Effective mass along ∇z from the ground state's density, in a base-centred orthorhombic lattice with space group C222₁

In the infinite continuum, H = −∇² + (∇²√ρ)/√ρ has ground state √ρ, where

ρ = 1 − 0.2 C₁ − 0.3 C₂ − 0.6 C₃
C₁ = cos x cos y
C₂ = sin x cos y cos z
C₃ = sin 2y sin z

The coordinates are the phases of the reciprocal basis vectors, in which ∇² = ∂x² + 0.75∂y² + 1.25∂z². For small k along ∇z the lowest band is φ|k|². Bound φ = m/m*, which is also a mean-field condensate's superfluid fraction at this density.

Bounds are rounded outwards (lower ones down, upper ones up). Percentages come from the printed numbers.

For periodic u, the state √ρ exp(iκ(z + u)) has energy κ²J, where J = ⟨ρ|∇(z + u)|²⟩ is a mean over the cell. The best u is exact to order κ², so φ = min J/1.25. Subdividing the cell proves 0.25 ≤ ρ ≤ 1.75, so φ ≥ 0.25. By Cauchy–Schwarz, any conserved current also gives a lower bound. A uniform one gives φ ≥ 1/⟨1/ρ⟩ ≥ 0.86, and straight streamlines (Leggett) the mean of each line's harmonic mean, φ ≥ 0.88. At fixed z, ρ averages to 1, so no u(z) improves on φ ≤ 1.

Any u has a residual r = ∇·ρ∇(z + u), and correcting it would lower J by exactly ⟨r (−∇·ρ∇)⁻¹ r⟩. Replacing ρ there by its extremes puts the minimum between J − R/0.25 and J − R/1.75, where R = ⟨r (−∇²)⁻¹ r⟩. These 15 waves are needed, with −∇²f = tf:

wave | t | mean square
f₁ = sin x cos y sin z | 3 | 1/8
f₂ = sin 2y cos z | 4.25 | 1/4
f₃ = sin x sin y | 1.75 | 1/4
f₄ = cos x sin y cos z | 3 | 1/8
f₅ = sin 2z | 5 | 1/2
f₆ = sin 2x sin z | 5.25 | 1/4
f₇ = sin x sin y cos 2z | 6.75 | 1/8
f₈ = sin x sin 3y | 7.75 | 1/4
f₉ = cos 2y sin 2z | 8 | 1/4
f₁₀ = sin 2x cos 2y sin z | 8.25 | 1/8
f₁₁ = cos 2x sin 2z | 9 | 1/4
f₁₂ = cos x sin 3y cos z | 9 | 1/8
f₁₃ = cos 2x cos 2y sin 2z | 12 | 1/8
f₁₄ = sin x sin 3y cos 2z | 12.75 | 1/8
f₁₅ = cos 4y sin 2z | 17 | 1/4

∇z·∇C₁ = 0, ∇z·∇C₂ = −1.25 f₁ and ∇z·∇C₃ = 1.25 f₂. So u = 0 has r = 0.375 f₁ − 0.75 f₂ and R = 0.375²×(1/8)/3 + 0.75²×(1/4)/4.25 ≈ 0.03895, giving 0.875 ≤ φ ≤ 0.983, which gains nothing from below. Next vary u in f₁ and f₂.

−∇·(C₁∇f₁) = (13/16) f₆ + (19/16) f₁₀
−∇·(C₂∇f₁) = (5/16) f₅ + (1/2) f₉ − (9/16) f₁₁ − (3/4) f₁₃
−∇·(C₃∇f₁) = (1/16) f₃ − (11/16) f₇ + (13/16) f₈ − (23/16) f₁₄
−∇·(C₁∇f₂) = (11/8) f₄ + (23/8) f₁₂
−∇·(C₂∇f₂) = (3/8) f₃ + f₇ + (9/8) f₈ + (7/4) f₁₄
−∇·(C₃∇f₂) = (5/8) f₅ − (17/8) f₁₅

With coefficients c₁ and c₂, J = 1.25 − 0.09375 c₁ + 0.375 c₂ + 0.375 c₁² + 1.0625 c₂². Near its minimum, u = 0.12 f₁ − 0.18 f₂ has J ≈ 1.21108 and
r = 0.015 f₁ + 0.015 f₂ − 0.01575 f₃ − 0.0495 f₄ − 0.05625 f₅ + 0.0195 f₆ − 0.1035 f₇ − 0.00225 f₈ + 0.018 f₉ + 0.0285 f₁₀ − 0.02025 f₁₁ − 0.1035 f₁₂ − 0.027 f₁₃ − 0.198 f₁₄ + 0.2295 f₁₅.
Then R ≈ 0.002042 (its largest parts being 38% from f₁₅, 19% from f₁₄ and 15% from f₅), so 0.9623 ≤ φ ≤ 0.9680. The best u has the symmetry of ∇z·∇ρ, and all such waves up to a cutoff give:

symmetrized waves in u | J/1.25 ≤ | φ ≥ | φ ≤ | width/(1 − φ) | time
4 with t ≤ 4.25 | 0.9688 | 0.9627 | 0.9679 | 16% | 3 ms
9 with t ≤ 7 | 0.9684 | 0.9638 | 0.9677 | 12% | 0.8 ms
21 with t ≤ 12 | 0.9682 | 0.9642 | 0.9676 | 10% | 0.8 ms
47 with t ≤ 20.25 | 0.96708 | 0.96675 | 0.96703 | 0.85% | 5 ms
106 with t ≤ 33 | 0.967002 | 0.966903 | 0.966988 | 0.26% | 5 ms
234 with t ≤ 57.75 | 0.9669723 | 0.9669666 | 0.9669715 | 0.015% | 13 ms
513 with t ≤ 96 | 0.96697043 | 0.96696998 | 0.96697037 | 0.0012% | 33 ms

So 1.03415785 ≤ m*/m ≤ 1.03415827. Second order in ρ − 1 gives 1 − 0.03895/1.25, which is provably too high, by about 5.7% of 1 − φ. Along ∇x, φ lies in [0.9900, 0.9901], so that direction is lighter. Along ∇y, φ lies in [0.9233, 0.9234], so that direction is heavier.

Changing the modulation gives:

ρ | second order | certified φ
1 − 0.1 C₁ − 0.15 C₂ − 0.3 C₃ | 0.9922 | [0.9921, 0.9922]
1 − 0.3 C₂ − 0.6 C₃ | 0.9688 | [0.9672, 0.9673]
1 − 0.2 C₁ − 0.6 C₃ | 0.9735 | [0.9721, 0.9722]
1 − 0.2 C₁ − 0.3 C₂ | 0.9953 | [0.9952, 0.9953]